Bounds from concavity in the Hubbard model on the stub chain at n = 1

Spin-½ electrons move on an infinite one-dimensional lattice with sites A, B and C in each cell. Each cell's bonds, with the far end's cell offset in brackets, are of two types:
  α (backbone): A–B, B–A(1), with t = 1
  β (stubs): A–C, with t = 0.5
Coordination numbers are 3 for A, 2 for B, and 1 for C.

  H = −Σ_bonds t T_ij + Σ_sites (U/2) q_i²,

with T_ij = Σ_σ (c†_iσ c_jσ + h.c.) and q_i = n_i − 1. Here U = 4. There is n = 1 electron per site, and e is the ground-state energy per site. Let x = 0.5 be the hopping on the β bonds. What do energy bounds at other values of x prove about w = ⟨∂H/∂x⟩ per site, in any ground state at x = 0.5?

Bounds on e and w are rounded outwards (lower ones down, upper ones up). Gaps come from the printed numbers.

Here w = −(1/3)⟨T_ij on β bonds⟩, averaged over equivalent terms. The ground state at x = 0.5 is a trial state at any other x, so e(x) ≤ e(0.5) + (x − 0.5)w. A lower bound at a larger x therefore limits w from below, and one at a smaller x from above.

Lower bounds come from Anderson's argument. In a symmetry-averaged state equivalent terms have equal means, so one cell of H has the same mean as any cluster operator h with the same total coefficient for each type of term. That mean is at least the lowest level of h over all particle numbers. The coefficients are optimized on the sites B0 A1 B1 C1, and then on B0 A1 B1 A2 B2 C2 A3 B3, there with T_ij and S_i·S_j allowed on further pairs (S_i the spin at i), in 13 s a point. Sites are named by position, so B1 is site B of cell 1. Upper bounds are from matrix-product states of bond dimension up to 56. The gap between the two is given relative to the energy that the upper bound gains over uncorrelated sites, filled at random so as to minimize just the on-site terms. These have energy 0.

At x = 0.5, with sites numbered from 1 as listed, the coefficients on four sites round to
  h = −2(T_12 + T_23)/2 − 0.5 T_24 + 2 q_2² + 2(q_1² + q_3²)/2 + 2 q_4².
With 0, 1, 2, … electrons the lowest levels are about 6.00, 2.85, 0.55, −0.98, −1.599, −0.98, 0.55, 2.85, 6.00. The proved minimum gives e ≥ −1.5993/3 = −0.5331.

At x = 1, the coefficients on four sites round to
  h = −2(T_12 + T_23)/2 − T_24 + 2 q_2² + 2(q_1² + q_3²)/2 + 2 q_4².
The levels are about 6.00, 2.52, −0.04, −1.22, −1.879, −1.22, −0.04, 2.52, 6.00. The proved minimum gives e ≥ −1.8789/3 = −0.6263.

The table's other lower bounds, including all those on 8 sites, come from separate certificates that are not shown. Unless stated otherwise, what follows uses the better lower bound in each row.
x | lower bound, 4 sites | lower bound, 8 sites | upper bound | gap
0 | −0.5063 | −0.3958 | – | –
0.125 | −0.5079 | −0.3977 | – | –
0.25 | −0.5128 | −0.4037 | −0.3892 | 3.7%
0.375 | −0.5211 | −0.4140 | – | –
0.5 | −0.5331 | −0.4294 | −0.4136 | 3.8%
0.75 | −0.5699 | −0.4763 | – | –
1 | −0.6263 | −0.5443 | −0.5318 | 2.4%
1.5 | −0.8011 | −0.7414 | – | –
2 | −1.0384 | −0.9942 | – | –

The chords from x = 0.5 are:
  to 0: w ≤ (−0.4136 + 0.3958)/0.5 ≤ −0.035
  to 0.125: w ≤ (−0.4136 + 0.3977)/0.375 ≤ −0.042
  to 0.25: w ≤ (−0.4136 + 0.4037)/0.25 ≤ −0.039
  to 0.375: w ≤ (−0.4136 + 0.4140)/0.125 ≤ 0.004
  to 0.75: w ≥ (−0.4763 + 0.4136)/0.25 ≥ −0.251
  to 1: w ≥ (−0.5443 + 0.4136)/0.5 ≥ −0.262
  to 1.5: w ≥ (−0.7414 + 0.4136) ≥ −0.328
  to 2: w ≥ (−0.9942 + 0.4136)/1.5 ≥ −0.388
So −0.251 ≤ w ≤ −0.042, from x = 0.75 and 0.125. The trial state has −0.141 (uncertified). With four sites the range is −0.388 to 0.186. The short chord to 0.375 is not the best, and over so small a step the gap 0.0158 amounts to 0.13 in w.

At x = 0.25 the best chords go to 0.5 and 0: w ≥ (−0.4294 + 0.3892)/0.25 ≥ −0.161 and w ≤ (−0.3892 + 0.3958)/0.25 ≤ 0.027, against −0.058 in the trial state.
At x = 1 the best chords go to 1.5 and 0.75: w ≥ (−0.7414 + 0.5318)/0.5 ≥ −0.420 and w ≤ (−0.5318 + 0.4763)/0.25 ≤ −0.222, against −0.331 in the trial state.
Thus w falls by at least 0.061 from x = 0.25 to 1. Concavity also fills in the table: e(0.625) is at least the average of −0.4294 and −0.4763, so at least −0.4529, and at most −0.4136 + 0.125 × (−0.042) ≤ −0.4188.